Whole electrons as constraints: HOCHS as the C–O bond stretches, (6e, 6o)

The model geometry is planar Cs, with these bond lengths in Å: C–S 1.62; C–O 1.32; C–H1 1.09; O–H2 0.97. Angles: S–C–O 126°, H1–C–O 110°, H2–O–C 108°. Dihedral: S–C–O–H2 0°. From there C–O is set to r = 1.32, 2.6, 3.3 and 4.2 Å, the pieces moving rigidly. At each point H is the Coulomb Hamiltonian of 6 electrons in the 6 active orbitals of a ¹A′ CASSCF/cc-pVDZ solution, with 13 inner orbitals (11 a′, 2 a″) kept full. This finite model is defined by its integrals in double precision, and its lower bounds say nothing about the continuum.

The active orbitals are rotated to diagonalize their Löwdin population on one side of the bond, A (S, C and H1), assigned to A if that exceeds ½, and made natural within each side. At 4.2 Å, A has orbitals 1, 2, 3, 4 and 5 of these (Cs labels):
1 (a′): σ(C–H1); H1 1s 41%, C 2p 34%
2 (a″): π(C–S); S 3p 59%, C 2p 40%
3 (a′): mixed; C 2p 66%, C 2s 16%
4 (a″): π*(C–S); C 2p 60%, S 3p 40%
5 (a′): σ*(C–H1); H1 1s 55%, C 2p 28%
6 (a′): O 2p

E(r) is H's lowest singlet eigenvalue, in millihartree (mEh) from −511.478 hartree, and the stretching energy is E(4.2 Å) − E(1.32 Å). Do the density-matrix lower bounds share out fractions of an electron, and what does it buy to forbid that?

Energy bounds are rounded outwards (lower ones down, upper ones up). The gaps and percentages that follow come from the printed numbers.

⟨H⟩ is linear in the one- and two-electron density matrices (the moments), so its minimum under conditions that every state obeys is a lower bound, here certified in interval arithmetic. The minimizing moments are called the optimum. With annihilators a, occupations n = a†a and their total N, ⟨B†B⟩ ≥ 0 for any linear combination B of monomials aa (D), a†a† (Q) or a†a (G). For aaa (T1) or a†aa (T2), the three-electron terms cancel in ⟨B†B + BB†⟩ ≥ 0. The moments are spin-invariant, and obey the sum rules ⟨X(N − 6)⟩ = ⟨XS_z⟩ = 0 for X = 1 or a†a.

A count K, meaning a sum of occupations with integer coefficients, has integer eigenvalues, so ⟨(K − j)(K − j − 1)⟩ ≥ 0 for every whole j. This cut is linear in the moments. It says that if ⟨K⟩ has the fractional part f, then K's variance is at least f(1 − f), where G only asks for 0.

Full CI gives a numerically exact trial state Ψ, and a stretching energy of 148.035 mEh. Each lower bound below is followed by its gap to the trial energy, as a share of that. N_A counts the active electrons on A, and is listed by its mean and variance (rounded and uncertified).
r | E ≤ | N_A in Ψ | E ≥ by DQG | its N_A | E ≥ by DQG+T1+T2 | its N_A
1.32 Å | −0.207 | 4.797, 0.399 | −4.06 (2.6%) | 4.798, 0.396 | −0.271 (0.043%) | 4.797, 0.399
2.6 Å | 136.032 | 4.969, 0.060 | 128.88 (4.8%) | 4.967, 0.060 | 135.838 (0.13%) | 4.969, 0.060
3.3 Å | 146.063 | 4.997, 0.007 | 139.46 (4.5%) | 4.996, 0.007 | 145.953 (0.074%) | 4.997, 0.007
4.2 Å | 147.828 | 5.000, 0.000 | 141.45 (4.3%) | 4.999, 0.001 | 147.745 (0.056%) | 5.000, 0.000
At 4.2 Å neither optimum clearly breaks the cut for N_A, but other counts can still be too sharp.

At 4.2 Å, Ψ has the leading weights |221001⟩ 0.924, |201201⟩ 0.051, |211101⟩ 0.013, |021021⟩ 0.0063 (digits are occupations), and the mean occupations 1.98, 1.88, 1.00, 0.12, 0.02, 1.00. The DQG optimum has 1.98, 1.87, 1.00, 0.13, 0.02, 1.00. A search over coefficients 0 and ±1 now adds, at first one at a time, cuts that are violated by over 0.001 (n with no arrow counts both spins). Each line describes the optimum under the cuts above it, only the first few are shown, and a sum marked ≈ was taken before rounding. From DQG, each line's cut is the best of up to six tried.

From DQG, where E ≥ 141.45:
K = n₁↑ + n₂↑ + n₆ − n₁↓ has the mean 1.935 and the variance 0.050, below 0.935×0.065 = 0.061 (in Ψ, 1.941 and 0.058). Imposing ⟨(K − 1)(K − 2)⟩ ≥ 0 gives E ≥ 141.67, with 3.4% of the gap closed.
K = n₃ + n₅↑ + n₆ has the mean 2.0129 and the variance 0.0057, below 0.0129×0.9871 = 0.0127 (in Ψ, 2.0090 and 0.0104). Imposing ⟨(K − 2)(K − 3)⟩ ≥ 0 gives E ≥ 141.78, with 5.2% of the gap closed so far.
K = n₂ + n₃ + n₄↑ has the mean 2.9364 and the variance 0.0536, below 0.9364×0.0636 = 0.0596 (in Ψ, 2.9413 and 0.0580). Imposing ⟨(K − 2)(K − 3)⟩ ≥ 0 gives E ≥ 141.85, with 6.3% of the gap closed so far.
K = n₄↑ + n₅↑ + n₆↑ − n₄↓ − n₅↓ has the mean 0.5002 and the variance 0.2421, below 0.5002×0.4998 = 0.2500 (in Ψ, 0.5001 and 0.2550). Imposing ⟨K(K − 1)⟩ ≥ 0 gives E ≥ 141.91, with 7.2% of the gap closed so far.
K = n₁↑ + n₄↑ + n₅↑ has the mean 1.0638 and the variance 0.0586, below 0.0638×0.9362 = 0.0597 (in Ψ, 1.0594 and 0.0567). Imposing ⟨(K − 1)(K − 2)⟩ ≥ 0 gives E ≥ 141.96, with 8.0% of the gap closed so far.

At 2.6 Å, the orbitals are 1 [σ(C–H1), a′], 2 [π(C–S), a″], 3 [mixed, a′], 4 [π*(C–S), a″], 5 [σ*(C–H1), a′] and 6 [O 2p, a′], with the first 5 on A. Ψ has the leading weights |221001⟩ 0.870, |201201⟩ 0.048, |220002⟩ 0.042, |222000⟩ 0.014, and the mean occupations 1.98, 1.88, 0.97, 0.12, 0.02, 1.03. The DQG optimum has 1.97, 1.87, 0.97, 0.13, 0.02, 1.03.

From DQG, where E ≥ 128.88:
K = n₁ + n₄↑ + n₅ has the mean 2.0622 and the variance 0.0519, below 0.0622×0.9378 = 0.0583 (in Ψ, 2.0573 and 0.0570). Imposing ⟨(K − 2)(K − 3)⟩ ≥ 0 gives E ≥ 128.97, with 1.3% of the gap closed.
K = n₃ + n₅↑ + n₆ has the mean 2.0139 and the variance 0.0084, below 0.0139×0.9861 = 0.0137 (in Ψ, 2.0095 and 0.0109). Imposing ⟨(K − 2)(K − 3)⟩ ≥ 0 gives E ≥ 129.02, with 2.0% of the gap closed so far.
K = n₁↑ + n₄↑ + n₅↑ has the mean 1.0637 and the variance 0.0579, below 0.0637×0.9363 = 0.0596 (in Ψ, 1.0582 and 0.0558). Imposing ⟨(K − 1)(K − 2)⟩ ≥ 0 gives E ≥ 129.12, with 3.4% of the gap closed so far.
K = n₁↑ + n₂↑ − n₁↓ has the mean 0.9358 and the variance 0.0585, below 0.9358×0.0642 = 0.0601 (in Ψ, 0.9417 and 0.0565). Imposing ⟨K(K − 1)⟩ ≥ 0 gives E ≥ 129.16, with 3.9% of the gap closed so far.

The lower bounds after up to 16 such cuts each (at most 12 a round), with the share of each gap that the cut for N_A alone closes, and that all of them close (– if the search found none violated by over 0.001 at the start, or there was no gap):
r | DQG and cuts | N_A alone | all cuts | DQG+T1+T2 and cuts | N_A alone | all cuts
1.32 Å | −4.06 (2.6%) | – | – | −0.271 (0.043%) | – | –
2.6 Å | 129.18 (4.6%) | – | 4.2% | 135.838 (0.13%) | – | –
3.3 Å | 139.86 (4.2%) | – | 6.1% | 145.953 (0.074%) | – | –
4.2 Å | 141.97 (4.0%) | – | 8.2% | 147.745 (0.056%) | – | –

At 4.2 Å, DQG with cuts (3.7 s, the whole search included) is still looser than DQG+T1+T2 without (0.6 s). In this orbital space the stretching energy is at least 141.45 − (−0.207) = 141.657 mEh by DQG, and at least 147.745 − (−0.207) = 147.952 by DQG+T1+T2.